Three electrons on a ring with two barriers

Three electrons (ħ = m = 1) move in the continuum on a ring of circumference 10, with −5 ≤ x ≤ 5, in the potential v(x) = 0.2χ[−1.5, −0.5] + 2χ[0.5, 1.5], where χ is 1 on its interval and 0 elsewhere. They have the softened Coulomb repulsion w(r) = 1/√(r² + 0.0625) along the chord r = (10/π)|sin(πΔx/10)|. E is the lowest doublet without flux. What does a flux Φ of half a quantum do?

Bounds, including those on w and one-electron levels, are rounded outwards (lower ones down, upper ones up). Gaps come from the printed numbers.

The lowest one-electron levels are:
Φ | orbital | free wavenumber | energy to first order in v | certified at least
0 | 1 | 0 | 0 + 0.220 | 0.057
0 | 2, 3 | ±(1/5)π | 0.197 + 0.220 ± 0.172 | 0.237, 0.446
0 | 4, 5 | ±(2/5)π | 0.790 + 0.220 ± 0.157 | 0.846, 1.133
½ | 1, 2 | ±(1/10)π | 0.049 + 0.220 ± 0.204 | 0.061, 0.216
½ | 3, 4 | ±(3/10)π | 0.444 + 0.220 ± 0.158 | 0.503, 0.740
Dropping w gives E ≥ 2 × 0.057 + 0.237 = 0.351, and w ≥ w(10/π) ≥ 0.313 for each of three pairs raises that to 1.290.

A preliminary trial state gives E ≤ 2.01. Bazley's inequality w ≥ P[P(w + c)⁻¹P]⁻¹P − c holds for any projection P and shift c > 0. If P keeps the orbital products with energy under the cutoff 2.01 + 3c, all others stay at or above 2.01, and a finite matrix gives the bound. Projected singly, the pairs in the orbitals (1,1,2), even or odd under exchange, would trade means for harmonic means:
pair | number | ⟨w⟩ | 1/⟨1/(w + 0.1)⟩ − 0.1
(1,1) even | 1 | 1.004 | 0.621
(1,2) odd | 1.5 | 0.808 − 0.391 ≈ 0.417 | 0.385
(1,2) even | 0.5 | 0.808 + 0.391 ≈ 1.199 | 0.754
First order is about 0.351 + 1.004 + 1.5 × 0.417 + 0.5 × 1.199 ≈ 2.580. The cutoff 2.31 keeps 37 doublets and gives 1.978. The best trial state's main configurations in the first eight orbitals have these uncertified weights.
orbitals | energy | in that matrix's lowest state | in the best trial state
(1,1,2) | 2 × 0.057 + 0.237 = 0.351 | 0.6309 | 0.5735
(1,2,3) | 0.057 + 0.237 + 0.446 = 0.740 | 0.1518 | 0.1555
(2,3,3) | 0.237 + 2 × 0.446 = 1.129 | 0.0712 | 0.0840
(1,1,4) | 2 × 0.057 + 0.846 = 0.960 | 0.0468 | 0.0522
(1,3,4) | 0.057 + 0.446 + 0.846 = 1.349 | 0.0268 | 0.0340
(1,2,5) | 0.057 + 0.237 + 1.133 = 1.427 | 0.0177 | 0.0237
(1,1,3) | 2 × 0.057 + 0.446 = 0.560 | 0.0139 | 0.0154
all others | – | 0.0409 | 0.0617

Rayleigh–Ritz gives upper bounds, and gaps are relative to w's effect, 1.65.
c | cutoff | states | lower | upper | gap | time
0.1 | 2.31 | 37 | 1.978 | 2.028 | 3.0% | 30 ms
0.7 | 4.11 | 102 | 1.996 | 2.009 | 0.79% | 40 ms
2 | 8.01 | 319 | 2.0025 | 2.0064 | 0.24% | 80 ms
5 | 17.01 | 1048 | 2.00465 | 2.00554 | 0.054% | 0.60 s
At the fixed cutoff 8.01, c = 0.1 gives 1.9983, c = 1 gives 2.0012, c = 2 gives 2.0025 and c = 2.2 gives only the omitted states' 8.01 − 3 × 2.2 = 1.41. Altogether 2.00465 ≤ E ≤ 2.00554.

The same method encloses the other states.
state | bound without w | main orbitals and weight | lower | upper | minus E
lowest quartet at Φ = 0 | 0.740 | (1,2,3), 96% | 2.038583 | 2.038672 | [0.033043, 0.034022]
lowest doublet at Φ = ½ | 0.338 | (1,1,2), 58% | 1.98781 | 1.98868 | [−0.01773, −0.01597]
lowest quartet at Φ = ½ | 0.780 | (1,2,3), 96% | 2.076773 | 2.076851 | [0.071233, 0.072201]
The flux lowers the ground state by between 0.01597 and 0.01773. The ground state is a doublet at both fluxes.

Other repulsions give:
w | ground state at Φ = 0 | at Φ = ½ | shift
0.1/√(r² + 0.0625) | doublet [0.56524, 0.56568] | doublet [0.55197, 0.55241] | [−0.01371, −0.01283]
0.25/√(r² + 0.0625) | doublet [0.8554, 0.8571] | doublet [0.8413, 0.8430] | [−0.0158, −0.0124]
0.5/√(r² + 0.0625) | doublet [1.2790, 1.2819] | doublet [1.2637, 1.2665] | [−0.0182, −0.0125]
1.5/√(r² + 0.0625) | doublet [2.6596, 2.6608] | doublet [2.6424, 2.6437] | [−0.0184, −0.0159]